Cutting a benzenoid C₃₀H₁₈ hydrocarbon of seven rings into fragments: lower bounds in the Hubbard model

The molecule is C₃₀H₁₈, with the SMILES c1ccc2c(c1)ccc1c2ccc2ccc3ccc4c5ccccc5ccc4c3c21. Its 30 carbons, numbered in that order, have one π orbital each, and the 36 bonds are 1–2–3–4–5–6, 7–8–…–30, 1–6, 4–10, 5–7, 9–30, 13–30, 16–29, 19–28 and 20–25. The Hamiltonian is H = −t Σ hᵢⱼ + U Σ nᵢ↑nᵢ↓, where hᵢⱼ = Σσ (c†ᵢσ cⱼσ + h.c.) hops along a bond. Here t = 1 and U = 6, so energies are in units of t.

We bound E₀, the lowest energy of this finite lattice model with 30 π electrons, using interacting pieces of at most six atoms.

Bounds are rounded outwards (lower ones down, upper ones up). Gaps and percentages come from the printed numbers.

From above, the best determinant found, which breaks spin symmetry with |n↑ − n↓| up to 0.89, gives −11.533 and a matrix-product state of bond dimension 300 gives E₀ ≤ −14.562, with a hopping energy of −27.1. For a lower bound, put xᵢ = nᵢ − 1 and qᵢ = xᵢ²/2. Since Σxᵢ = 0, the on-site terms equal 6Σqᵢ. If H is cut into pieces, E₀ is at least the sum of their lowest eigenvalues, each taken over all electron numbers N and spins S (Anderson's bound).

Start with the hexagons. Each term is shared equally among those of the seven pieces that contain it. Like pieces share a row.

piece | how many | N, S | energy ≥
−(h₁₂ + h₁₆ + h₂₃ + h₃₄ + h₅₆) − (1/2)h₄₅ + 6(q₁ + q₂ + q₃ + q₆) + 3(q₄ + q₅) | 2 | 6, 0 | −2.727
−(1/2)(h₄₅ + h₉,₁₀) − (h₄,₁₀ + h₅₇ + h₇₈ + h₈₉) + 3(q₄ + q₅ + q₉ + q₁₀) + 6(q₇ + q₈) | 5 | 6, 0 | −2.950

So E₀ ≥ −2×2.727 − 5×2.950 = −20.204. The pieces' ground states disagree: ⟨h₄₅⟩ is 0.45 in {4, 5, 7, 8, 9, 10} but 0.57 in {1, 2, 3, 4, 5, 6} (the symmetry-averaged trial state has 0.76), and ⟨q₄⟩ is 0.081 in {1, 2, 3, 4, 5, 6} but 0.112 in {4, 5, 7, 8, 9, 10} (the trial state has 0.080). Moving a little of a term to the piece where it contributes the higher energy raises the sum.

The next table tunes the shares, then adds a free-electron piece that spans the whole graph (its minimum is −Σ|one-electron levels|), and then lets overlapping pieces trade terms Sᵢ·Sⱼ, xᵢxⱼ and longer hops that cancel in the sum.

pieces | how many | atoms in each | equal | tuned | free piece | trades | gap/hopping energy | seconds
bonds | 36 | 2 | −40.12 | −39.91 | −32.47 | −32.47 | 66% | 3.3
stars (an atom and its neighbours) | 30 | 3–4 | −22.78 | −18.72 | −18.72 | −18.62 | 15% | 5.3
connected triples | 54 | 3 | −25.58 | −22.33 | −22.33 | −22.27 | 28% | 12
hexagons | 7 | 6 | −20.21 | −20.10 | −20.02 | −20.01 | 20% | 7.0
connected sets of four | 95 | 4 | −24.99 | −18.13 | −18.13 | −17.57 | 11% | 66
bonds with all their neighbours | 36 | 4–6 | −21.90 | −17.31 | −17.31 | −16.81 | 8.3% | 60

For the bonds with all their neighbours, the three steps remove 63%, 0% and 7% of the equal shares' gap. The stars end above the hexagons, although the latter have up to six atoms.

Here is a whole certificate on the stars, with the shares from the column “tuned” rounded. Copies are images under the twofold symmetry of H. A piece's slack is its mean in the symmetry-averaged trial state less its bound.

piece | copies | N, S | energy ≥ | slack
−0.5h₁₂ − 0.6h₂₃ − 0.1q₁ + 5.4q₂ + 1.2q₃ | 2 | 3, 1/2 | −0.598 | 0.105
−0.5h₁₂ − 0.6h₁₆ + 5.4q₁ − 0.1q₂ + 1.3q₆ | 2 | 3, 1/2 | −0.591 | 0.102
−0.4h₁₆ − 0.3h₅₆ + 0.7q₁ − 0.1q₅ + 3.6q₆ | 2 | 2, 0 or 4, 0 | −0.392 | 0.087
−0.4h₂₃ − 0.3h₃₄ + 0.7q₂ + 3.6q₃ − 0.1q₄ | 2 | 2, 0 or 4, 0 | −0.392 | 0.087
−0.7h₃₄ − 0.5(h₄₅ + h₄,₁₀) + 1.2q₃ + 6.2q₄ − 0.1q₅ + 0.1q₁₀ | 2 | 3, 1/2 or 5, 1/2 | −0.854 | 0.223
−0.5h₄₅ − 0.7h₅₆ − 0.6h₅₇ − 0.1q₄ + 6.3q₅ + 1.1q₆ + 0.7q₇ | 2 | 4, 1 | −0.879 | 0.211
−0.5(h₄,₁₀ + h₉,₁₀) − 0.6h₁₀,₁₁ + 0.1q₉ + 5.9q₁₀ + 0.9q₁₁ | 2 | 4, 1 | −0.793 | 0.210
−0.4h₅₇ − 0.5h₇₈ − 0.1q₅ + 4.3q₇ + 0.9q₈ | 2 | 3, 1/2 | −0.507 | 0.096
−0.5h₇₈ − 0.4h₈₉ + q₇ + 4.3q₈ − 0.1q₉ | 2 | 3, 1/2 | −0.499 | 0.090
−0.6h₈₉ − 0.5(h₉,₁₀ + h₉,₃₀) + 0.8q₈ + 5.8q₉ + 0.1q₁₀ + 0.2q₃₀ | 2 | 4, 1 | −0.792 | 0.211
−0.5(h₉,₃₀ + h₁₃,₃₀ + h₂₉,₃₀) + 0.2(q₉ + q₁₃) + 0.3q₂₉ + 5.6q₃₀ | 2 | 4, 1 | −0.754 | 0.215
−0.4h₁₀,₁₁ − 0.5h₁₁,₁₂ − 0.1q₁₀ + 4.1q₁₁ + q₁₂ | 2 | 3, 1/2 | −0.515 | 0.095
−0.5h₁₁,₁₂ − 0.4h₁₂,₁₃ + q₁₁ + 4.3q₁₂ − 0.1q₁₃ | 2 | 3, 1/2 | −0.499 | 0.095
−0.6(h₁₂,₁₃ + h₁₃,₁₄) − 0.5h₁₃,₃₀ + 0.7q₁₂ + 6q₁₃ + 0.8q₁₄ − 0.1q₃₀ | 2 | 4, 1 | −0.838 | 0.206
−0.4h₁₃,₁₄ − 0.5h₁₄,₁₅ − 0.1q₁₃ + 4.2q₁₄ + q₁₅ | 2 | 3, 1/2 | −0.507 | 0.094

So E₀ ≥ −2×0.598 − 2×0.591 − 2×0.392 − 2×0.392 − 2×0.854 − 2×0.879 − 2×0.793 − 2×0.507 − 2×0.499 − 2×0.792 − 2×0.754 − 2×0.515 − 2×0.499 − 2×0.838 − 2×0.507 = −18.820. The slacks of all copies add up to 4.254, which is this certificate's gap up to rounding, and 10% of that lies in the piece on {3, 4, 5, 10} and its image. The best entry in the table of all the cuts gives −16.81 ≤ E₀ ≤ −14.562.